Sums of squares for the gap of a qutrit chain with a matrix-product ground state

On an infinite chain with the states |0⟩, |1⟩, |2⟩, Ω has amplitudes ⋯A(s₁)A(s₂)⋯, where
A(0) = [[1,1], [−1,0]]
A(1) = [[1,1], [1,1]]
A(2) = [[1,−1], [0,1]]
In H = Σhᵢ, each h projects 2 adjacent sites on the kernel of their density matrix in Ω. Bound the bulk gap Δ.

All bounds are rounded outwards (lower ones down, upper ones up). The percentage width comes from the printed bounds, as does the percentage after “at least”, which is rounded down.

The entries of A(s₁)A(s₂) give the 2-site states that occur in Ω:
(1,1): 2|01⟩ + |02⟩ + 2|11⟩ + |12⟩ + 2|20⟩ + |22⟩
(1,2): |00⟩ + 2|01⟩ + |10⟩ + 2|11⟩ + |20⟩ − 2|22⟩
(2,1): −|00⟩ − |01⟩ − |02⟩ + 2|11⟩ + |12⟩ − |20⟩ + |21⟩
(2,2): −|00⟩ − |01⟩ + |02⟩ + |10⟩ + 2|11⟩ + |21⟩ + |22⟩
They span 4 of 9 dimensions. Products of length 2 span all 2×2 matrices and 3 sites have exactly 4 zero-energy states. So on any longer stretch those differ only by their end indices, and Ω is the infinite chain's only one. The range of h is the orthogonal complement, spanned by these orthogonal vectors (squared norms in brackets):
φ₁ = |00⟩ − |02⟩ + |10⟩ + |22⟩ (4)
φ₂ = |00⟩ + |02⟩ + |12⟩ − |20⟩ (4)
φ₃ = |01⟩ − |11⟩ + 3|21⟩ (11)
φ₄ = 2|00⟩ − 3|01⟩ − |10⟩ + |12⟩ + 3|20⟩ + |21⟩ − |22⟩ (26)
φ₅ = 22|00⟩ + 2|01⟩ − 33|10⟩ + 20|11⟩ − 33|12⟩ − 11|20⟩ + 6|21⟩ + 11|22⟩ (3344)

The transfer map E(X) = ΣA(s)XA(s)ᵀ is [[3,1,1,3], [0,2,0,0], [0,0,2,0], [2,1,1,2]] on X₁₁,X₁₂,X₂₁,X₂₂. From x(x − 2)²(x − 5) = 0 its top eigenvalue is λ = 5, with left eigenvector L = [[3,2], [2,3]] and right R = diag(3, 2). The next in modulus is 2, so the correlation length is 1.09.

Upper bound. Superpose, with phases zˣ = e^(ikx), the states in which site x has B in place of A, where B(0) = 3e₁₁, B(1) = −3e₁₁ − 4e₁₂ + e₂₁, B(2) = −2e₁₁ − 2e₁₂ + e₂₁ in matrix units eᵢⱼ. A term of H feels only the copies with B under it, and each φ contributes:
φ | N = ⟨φ|BA + zAB⟩ | tr(N†LNR)/‖φ‖²
φ₁ | (−1+4z)e₁₁ + 3e₁₂ + (2−z)e₂₁ − 2ze₂₂ | 51 − 12 cos k
φ₂ | (3−2z)e₁₁ + (1−4z)e₁₂ − 2ze₂₁ − 2e₂₂ | 311/4 − 41 cos k
φ₃ | (−2−12z)e₁₁ + (−2−12z)e₁₂ + (2+8z)e₂₁ + (2+8z)e₂₂ | 1240/11 + (400/11) cos k
φ₄ | (−9+16z)e₁₁ + (−11+8z)e₁₂ + (3−19z)e₂₁ + (3−14z)e₂₂ | 3571/26 − (563/13) cos k
φ₅ | (−48−134z)e₁₁ + (62−68z)e₁₂ + (−40−149z)e₂₁ + (4−6z)e₂₂ | 214.0 + (19823/209) cos k
The sum 592.8 + (8621/247) cos k, over λ²tr(LR) = 375, is the energy per site: 1.674 at k = 0. Less their component −23/25 along Ω, copies 0,1,2,3 sites apart overlap by 1771/625, 1.41, 392/625, 784/3125, and the Fourier sum of all overlaps is the squared norm per site, 7.754. So Δ ≤ 0.216. The single mode Σₓe^(ikx)(Oₓ − ⟨O⟩)Ω with O = |1⟩⟨0| and k = 0 gives 0.373. Optimizing B on 1, 2, 3, 4, 5 sites (8, 24, 72, 216, 648 parameters, 3 s) gives Δ ≤ 0.213, 0.2068, 0.2063, 0.2063, 0.2063 at k = 0.

Lower bounds. Let εₘ be the least nonzero level of m consecutive terms with open ends. Terms more than 1 apart commute, so their products are ≥ 0, and ‖h‖ ≤ 1. Squaring the block and adding its translates, as Knabe did, then gives Δ ≥ (mεₘ − 1)/(m − 1). Gosset and Mozgunov's weights j(m + 1 − j) on the terms give (25/21)(ε₄ − 1/5) at m = 4. More flexibly, a semidefinite program makes Σᵢⱼhᵢhⱼ/(m − |i − j|) − γΣhᵢ/m + Y⊗1 − 1⊗Y ≥ 0 on the block, where Y acts on the excited states of m − 1 terms, within each class of strings that they connect. Over all translates Y cancels and only distant products are missing, so H² ≥ γH and Δ ≥ γ.
m | largest matrix | εₘ ≥ | Knabe | Gosset–Mozgunov | unknowns in Y | γ | seconds
2 | 27 | 0.3770 | none | none | 15 | fails (≈ −0.051) | 0.01
3 | 81 | 0.3075 | none | 1/96 | 276 | 0.184 | 0.1
4 | 243 | 0.2725 | 0.03 | 0.0863 | 3003 | 0.2026 | 8

What mattered at m = 3. Each version of that inequality is limited by a worst block state (uncertified), whose products at distance 0, 1, … add up to about the best γ, in units of its energy. With Y = 0 it has 26, 51, 23% of its energy on successive terms, whereas Y forces equal shares.
version | products by distance | γ
Y = 0 | 1.000, −1.041, 0.012 | none
no products beyond distance 1 | 1.0000, −0.9405 | 0.0594
full | 1.000, −0.838, 0.022 | 0.184

So 0.2026 ≤ Δ ≤ 0.2063, a width of 1.8% of the upper bound. The level ε₄ exceeds Δ by at least 32%. A ring of 9 sites has gap 0.206 (uncertified).